The anatomy of a DQG certificate for H₃SiNCO with C–N at 1.4 Å, (12e, 10o)

The model geometry is C3v, with these bond lengths in Å: C–O 1.17; C–N 1.20; Si–N 1.72; each Si–H 1.49. Angles: O–C–N 180°, C–N–Si 180°, H1–Si–N 109°. From there C–N is set to 1.4 Å, the pieces moving rigidly. H is the Coulomb Hamiltonian of 12 electrons in the 10 natural orbitals of a ¹A′ CASSCF/6-31G solution, with 13 inner orbitals (11 a′, 2 a″) kept full. This finite model is defined by its integrals in double precision, and its lower bounds say nothing about the continuum.

Orbitals (Cs labels; main atomic weights):
1 (a′): σ(Si–N); N 2s 63%, Si 3p 20%
2 (a′), 3 (a″): π(C–O, C–N); O 2p 48%, C 2p 40%
4 (a′): σ(C–N); N 2p 48%, C 2s 22%
5 (a′), 6 (a″): mixed; N 2p 64%, O 2p 30%
7 (a′), 8 (a″): π*(C–O, C–N); C 2p 56%, N 2p 21%
9 (a′): σ*(C–N); C 2s 37%, N 2p 30%, N 2s 18%
10 (a′): σ*(Si–N); Si 3p 42%, Si 3s 18%, N 2s 13%, non-valence 13%

The determinant Φ with occupations |2222220000⟩ lies at −457.6614 hartree. E is H's lowest singlet eigenvalue, in millihartree (mEh) from there, and −E will be called the correlation energy. Which spin and symmetry blocks of the D, Q and G conditions carry the lower bound, and which squares hold its slack?

Energy bounds are rounded outwards (lower ones down, upper ones up). The gaps and percentages that follow come from the printed numbers, except the channels' shares in Φ and Ψ, which are rounded to add up to 100%.

⟨H⟩ is linear in the one- and two-electron density matrices (the moments), so its minimum under conditions that every state obeys is a lower bound, here certified in interval arithmetic. The minimizing moments are called the optimum. With annihilators a, occupations n = a†a and their total N, ⟨B†B⟩ ≥ 0 for any linear combination B of monomials aa (D), a†a† (Q) or a†a (G). The moments are spin-invariant, and obey the sum rules ⟨X(N − 12)⟩ = ⟨XS_z⟩ = 0 for X = 1 or a†a. So the 12 electrons form 21 singlet and 45 triplet pairs, and the 8 holes 10 and 18. The singlet operators are P(p,q) = (a_p↑a_q↓ + a_q↑a_p↓)/√2, P(p,p) = a_p↑a_p↓ and C(p,q) = (a†_p↑a_q↑ + a†_p↓a_q↓)/√2, and the triplets are represented by R(p,q) = a_p↑a_q↑ and M(p,q) = a†_p↑a_q↓. Each condition thus splits into a singlet and a triplet channel, which are matrices with a row for each operator.

Full CI (7,028 ¹A′ functions) gives a state Ψ with the leading weights |2222220000⟩ 0.899, |2222111100⟩ 0.020, |2222022000⟩ 0.0091, |2222200200⟩ 0.0091, |2112221100⟩ 0.0087, |2022222000⟩ 0.0052 and occupations 1.986, 1.972, 1.972, 1.967, 1.944, 1.944, 0.082, 0.082, 0.035, 0.015. Ψ proves E ≤ −171.9 and is numerically exact, so a lower bound's gap to that is its own slack. DQG gives E ≥ −193.6 in 1.4 s, a gap of 21.7 mEh, or 13% of the correlation energy.

The multipliers found write H − L = Σ w B†B, with L the bound and w ≥ 0 in mEh, up to the sum rules and the spin average. So in Φ the squares add up to −L = 193.6 mEh. These are the largest, with the leading terms of each normalized B (all such details are uncertified).
block | terms of B that annihilate Φ | its other terms | w | ⟨B†B⟩ in Φ | product
G singlet A′ | 0.50 C(4,9) + 0.34 C(5,7) − 0.34 C(6,8) + … | −0.22 C(1,1) + 0.18 C(2,2) + 0.18 C(3,3) + 0.14 C(7,5) − 0.14 C(8,6) + … | 1718 | 0.058 | 99.6
G singlet A′ | 0.54 C(2,7) + 0.54 C(3,8) + 0.32 C(4,9) + … | 0.18 C(4,4) + 0.12 C(7,2) + 0.12 C(8,3) − 0.07 C(5,5) − 0.07 C(6,6) + … | 956 | 0.035 | 33.5
Q singlet A′ | 0.67 P†(1,1) + 0.39 P†(4,4) + 0.32 P†(5,5) + … | 0.08 P†(9,9) + 0.07 P†(7,7) + 0.07 P†(8,8) + 0.07 P†(10,10) + … | 445 | 0.021 | 9.35
G triplet A′ | 0.65 M(4,9) + 0.31 M(1,10) + 0.28 M(2,7) + … | −0.07 M(9,4) − 0.06 M(7,2) − 0.06 M(8,3) − 0.05 M(7,5) + 0.05 M(8,6) + … | 445 | 0.017 | 7.57
That is 77% of the sum.

In Ψ they add up to the gap, and the bound would be exact if every B annihilated Ψ. These are the largest there.
block | terms of B that annihilate Φ | its other terms | w | ⟨B†B⟩ in Ψ | product
G singlet A′ | 0.50 C(4,9) + 0.34 C(5,7) − 0.34 C(6,8) + … | −0.22 C(1,1) + 0.18 C(2,2) + 0.18 C(3,3) + 0.14 C(7,5) − 0.14 C(8,6) + … | 1718 | 0.0011 | 1.89
G singlet A′ | 0.77 C(1,10) − 0.34 C(4,10) + 0.30 C(10,10) + … | 0.20 C(1,1) − 0.06 C(2,2) − 0.06 C(3,3) − 0.05 C(4,4) + 0.05 C(10,1) + … | 780 | 0.0016 | 1.25
G singlet A′ | 0.54 C(2,7) + 0.54 C(3,8) + 0.32 C(4,9) + … | 0.18 C(4,4) + 0.12 C(7,2) + 0.12 C(8,3) − 0.07 C(5,5) − 0.07 C(6,6) + … | 956 | 0.0011 | 1.05
G singlet A′ | 0.51 C(1,9) + 0.46 C(4,9) + 0.39 C(10,10) + … | 0.23 C(1,1) − 0.18 C(4,4) − 0.04 C(2,2) − 0.04 C(3,3) + … | 510 | 0.0019 | 0.969
That is 24% of the sum.

Each channel's share of those two sums, over all its squares before rounding, and the bound without it:
channel | rows | in Φ | in Ψ | E ≥ without it | factor on the gap
D singlet | 55 | 3% | 4% | −197.7 | ×1.19
D triplet | 45 | < 1% | < 1% | −193.6 | ×1.00
Q singlet | 55 | 14% | 12% | −215.7 | ×2.02
Q triplet | 45 | 1% | 14% | −210.6 | ×1.78
G singlet | 100 | 75% | 56% | −1428 | ×57.9
G triplet | 100 | 7% | 14% | −202.1 | ×1.39

Without the G singlet, the optimum violates G, for example on orbitals 4 [σ(C–N)], 5, 6 [mixed], 7, 8 [π*(C–O, C–N)] and 9 [σ*(C–N)]. Take B₁ = a†₈↑a₆↑, B₂ = a†₅↑a₇↑ and B₃ = a†₄↑a₉↑.
rounded mean of | Ψ | optimum
B₁†B₁ = n₆↑(1−n₈↑) = n₆↑ − n₆↑n₈↑ | 0.957 | 0.619
B₂†B₂ = (1−n₅↑)n₇↑ = n₇↑ − n₅↑n₇↑ | 0.027 | 0.282
B₃†B₃ = (1−n₄↑)n₉↑ = n₉↑ − n₄↑n₉↑ | 0.014 | 0.211
B₁†B₂ = a†₆↑a₈↑a†₅↑a₇↑ = a†₅↑a†₆↑a₈↑a₇↑ | 0.063 | 0.344
B₁†B₃ = a†₆↑a₈↑a†₄↑a₉↑ = −a†₄↑a†₆↑a₉↑a₈↑ | 0.029 | 0.309
B₂†B₃ = a†₇↑a₅↑a†₄↑a₉↑ = −a†₄↑a†₇↑a₉↑a₅↑ | 0.012 | −0.038
For B = B₁ − B₂ − B₃, the last column gives ⟨B†B⟩ = 0.619 + 0.282 + 0.211 − 2×0.344 − 2×0.309 − 2×0.038 = −0.270, against 0.838 in Ψ.

Without the Q singlet, the optimum violates Q, for example on orbitals 2 [π(C–O, C–N)], 5 [mixed] and 7 [π*(C–O, C–N)]. Take B₁ = a†₇↑a†₇↓, B₂ = a†₅↑a†₅↓ and B₃ = a†₂↑a†₂↓.
rounded mean of | Ψ | optimum
B₁†B₁ = (1−n₇↑)(1−n₇↓) = 1 − n₇↑ − n₇↓ + n₇↑n₇↓ | 0.936 | 0.925
B₂†B₂ = (1−n₅↑)(1−n₅↓) = 1 − n₅↑ − n₅↓ + n₅↑n₅↓ | 0.011 | 0.015
B₃†B₃ = (1−n₂↑)(1−n₂↓) = 1 − n₂↑ − n₂↓ + n₂↑n₂↓ | 0.006 | 0.008
B₁†B₂ = a₇↓a₇↑a†₅↑a†₅↓ = a†₅↑a†₅↓a₇↓a₇↑ | −0.095 | −0.132
B₁†B₃ = a₇↓a₇↑a†₂↑a†₂↓ = a†₂↑a†₂↓a₇↓a₇↑ | −0.071 | −0.111
B₂†B₃ = a₅↓a₅↑a†₂↑a†₂↓ = a†₂↑a†₂↓a₅↓a₅↑ | 0.007 | −0.017
For B = B₁ + 3B₂ + 3B₃, the last column gives ⟨B†B⟩ = 0.925 + 9×0.015 + 9×0.008 − 6×0.132 − 6×0.111 − 18×0.017 = −0.632, against 0.219 in Ψ.

Without the Q triplet, the optimum violates Q, for example on orbitals 5, 6 [mixed]. For B = a†₅↑a†₆↑, B†B = (1−n₅↑)(1−n₆↑) = 1 − n₅↑ − n₆↑ + n₅↑n₆↑ has the mean 0.006 in Ψ, but −0.008 in that optimum.

Without the G triplet, the optimum violates G, for example on orbitals 2, 3 [π(C–O, C–N)] and 4 [σ(C–N)]. Take B₁ = a†₄↑a₄↓, B₂ = a†₂↑a₂↓ and B₃ = a†₃↑a₃↓.
rounded mean of | Ψ | optimum
B₁†B₁ = (1−n₄↑)n₄↓ = n₄↓ − n₄↑n₄↓ | 0.0106 | 0.0095
B₂†B₂ = (1−n₂↑)n₂↓ = n₂↓ − n₂↑n₂↓ | 0.0080 | 0.0044
B₃†B₃ = (1−n₃↑)n₃↓ = n₃↓ − n₃↑n₃↓ | 0.0080 | 0.0044
B₁†B₂ = a†₄↓a₄↑a†₂↑a₂↓ = a†₂↑a†₄↓a₄↑a₂↓ | −0.0012 | −0.0050
B₁†B₃ = a†₄↓a₄↑a†₃↑a₃↓ = a†₃↑a†₄↓a₄↑a₃↓ | −0.0012 | −0.0050
B₂†B₃ = a†₂↓a₂↑a†₃↑a₃↓ = a†₂↓a†₃↑a₃↓a₂↑ | −0.0013 | −0.0035
For B = B₁ + B₂ + B₃, the last column gives ⟨B†B⟩ = 0.0095 + 0.0044 + 0.0044 − 2×0.0050 − 2×0.0050 − 2×0.0035 = −0.0087, against 0.0192 in Ψ.

Without the D singlet, the optimum violates D, for example on orbitals 2 [π(C–O, C–N)] and 7, 8 [π*(C–O, C–N)]. Take B₁ = a₂↓a₂↑, B₂ = a₈↓a₈↑ and B₃ = a₇↓a₇↑.
rounded mean of | Ψ | optimum
B₁†B₁ = n₂↑n₂↓ | 0.978 | 0.978
B₂†B₂ = n₈↑n₈↓ | 0.019 | 0.017
B₃†B₃ = n₇↑n₇↓ | 0.019 | 0.017
B₁†B₂ = a†₂↑a†₂↓a₈↓a₈↑ | −0.008 | −0.033
B₁†B₃ = a†₂↑a†₂↓a₇↓a₇↑ | −0.071 | −0.095
B₂†B₃ = a†₈↑a†₈↓a₇↓a₇↑ | 0.003 | −0.014
For B = B₁ + 5B₂ + 6B₃, the last column gives ⟨B†B⟩ = 0.978 + 25×0.017 + 36×0.017 − 10×0.033 − 12×0.095 − 60×0.014 = −0.295, against 1.385 in Ψ.

Dropping a single symmetry block of G gives these lower bounds, and factors on the gap.
symmetry | rows | singlet | triplet
A′ | 58 | −1427 (×57.8) | −201.9 (×1.38)
A″ | 42 | −203.6 (×1.46) | −193.8 (×1.01)